Lowest level of an octomino with free, hard and attractive walls

· A B ·
· C D E
F G H ·

In the union of these 8 unit squares, a particle has the energy ∫|∇ψ|² + ∮αψ², so that ∂ψ/∂n + αψ = 0 on the boundary. Here α = −1 along the left of F, the bottom of FGH and the right of B; α = ∞ (hard, ψ = 0) along the right of H, the right of E and the top of E; and α = 0 (free, or Neumann) on every other wall. Bound the lowest eigenvalue λ, in the continuum, and decide its sign. Also bound s = ∫ψ² over the walls with α = −1, for the normalized ground state.

Bounds are rounded outwards (lower ones down, upper ones up). Gaps and the bounds on s come from the printed numbers.

Along a straight run of squares, the energy per unit probability is at least the lowest level of an interval with the same length and end coefficients.

direction | runs | length | α at the ends | level ≥
along x | AB | 2 | −1, 0 | −1.067
along x | CDE | 3 | 0, ∞ | 0.274
along x | FGH | 3 | −1, ∞ | −0.990
along y | ACG, BDH | 3 | −1, 0 | −1.010
along y | E | 1 | 0, ∞ | 2.467
along y | F | 1 | −1, 0 | −1.440

No square's two runs are cheaper than F's, so slicing gives λ ≥ −2.43.

From above, try a piecewise bilinear ψ with these corner values:

 ·  0  0  0  ·
 ·  0  0  0  0
11  3  1  0  0
20  7  2  0  ·

Summed over A to H, ∫|∇ψ|² = (0 + 0 + 34 + 4 + 0 + 940 + 120 + 16)/6 = 557/3 and ∫ψ² = (0 + 0 + 52 + 4 + 0 + 4246 + 438 + 28)/36 = 1192/9. The integral of ψ² is 467 where α = −1. So λ ≤ −633/298 ≤ −2.124.

Hersch's method gives each shared edge its own number p, and adds p∫ψ² over that edge to the energy on one side and −p∫ψ² on the other, which changes nothing in total. Each square then separates into intervals with these Robin coefficients at their ends (α at walls), and λ is at least the lowest square's level. The table gives each interval's two coefficients and its ground state, with rounded constants and coordinates measured within the square, and adds up the exact levels, each rounded down.

square | x ends: ground state | y ends: ground state | level ≥
A | (0, 0.28): cos(0.506x) | (−1.49, 0): cosh(1.61(1−y)) | 0.255 − 2.603 = −2.348
B | (−0.28, −1): cosh(1.28x − 0.22) | (−0.59, 0): cosh(0.852(1−y)) | −1.630 − 0.727 = −2.357
C | (0, 1.26): cos(0.933x) | (−1.78, 1.49): cosh(1.79(1−y) + 1.2) | 0.871 − 3.201 = −2.330
D | (−1.26, 2.25): sinh(1.19(1−x) + 0.59) | (−0.9, 0.59): cosh(0.965(1−y) + 0.71) | −1.417 − 0.932 = −2.349
E | (−2.25, ∞): sinh(2.19(1−x)) | (0, ∞): cos(πy/2) | −4.818 + 2.467 = −2.351
F | (−1, 1.26): sinh(0.961(1−x) + 1.0) | (−1, 0): cosh(1.20(1−y)) | −0.925 − 1.440 = −2.365
G | (−1.26, 1.4): sinh(1.25(1−x) + 1.4) | (−1, 1.78): sinh(0.895(1−y) + 0.55) | −1.558 − 0.802 = −2.360
H | (−1.4, ∞): sinh(1.14(1−x)) | (−1, 0.9): cosh(1.02(1−y) + 1.4) | −1.301 − 1.033 = −2.334

Hence λ ≥ −2.365, set by F. Subdividing tightens this. Each row below uses the optimal p on its grid for the lower bound, and Rayleigh–Ritz with piecewise biquadratic functions for the upper one. The best trial state's kinetic energy is 1.83. Graded parts grow as 1:3:5:… from both ends.

parts per side | numbers p | functions | lower | upper | gap/kinetic energy | time
1 | 9 | 39 | −2.363 | −2.340 | 1.3% | 8 ms
2 equal | 50 | 143 | −2.3556 | −2.3459 | 0.53% | 10 ms
4 graded | 228 | 543 | −2.3505 | −2.3478 | 0.15% | 40 ms
8 graded | 968 | 2111 | −2.34888 | −2.34816 | 0.039% | 0.1 s
16 graded | 3984 | 8319 | −2.34842 | −2.34822 | 0.011% | 0.5 s

The attraction pulls λ below zero, which the bilinear trial state is the first to prove.

If α = −1 is changed to β, the old ground state shows that the new level is at most −2.34822 + (β + 1)s.

β | lower | upper | hence
−1.5 | −4.8499 | −4.8497 | s ≤ 5.01
−1.1 | −2.7822 | −2.7818 | s ≤ 4.34
−0.9 | −1.9461 | −1.9457 | s ≥ 4.02
−0.5 | −0.63214 | −0.63133 | s ≥ 3.43

The best biquadratic trial state has s = 4.18, with 51.3% along the left of F, 48.7% along the bottom of FGH and <0.1% along the right of B.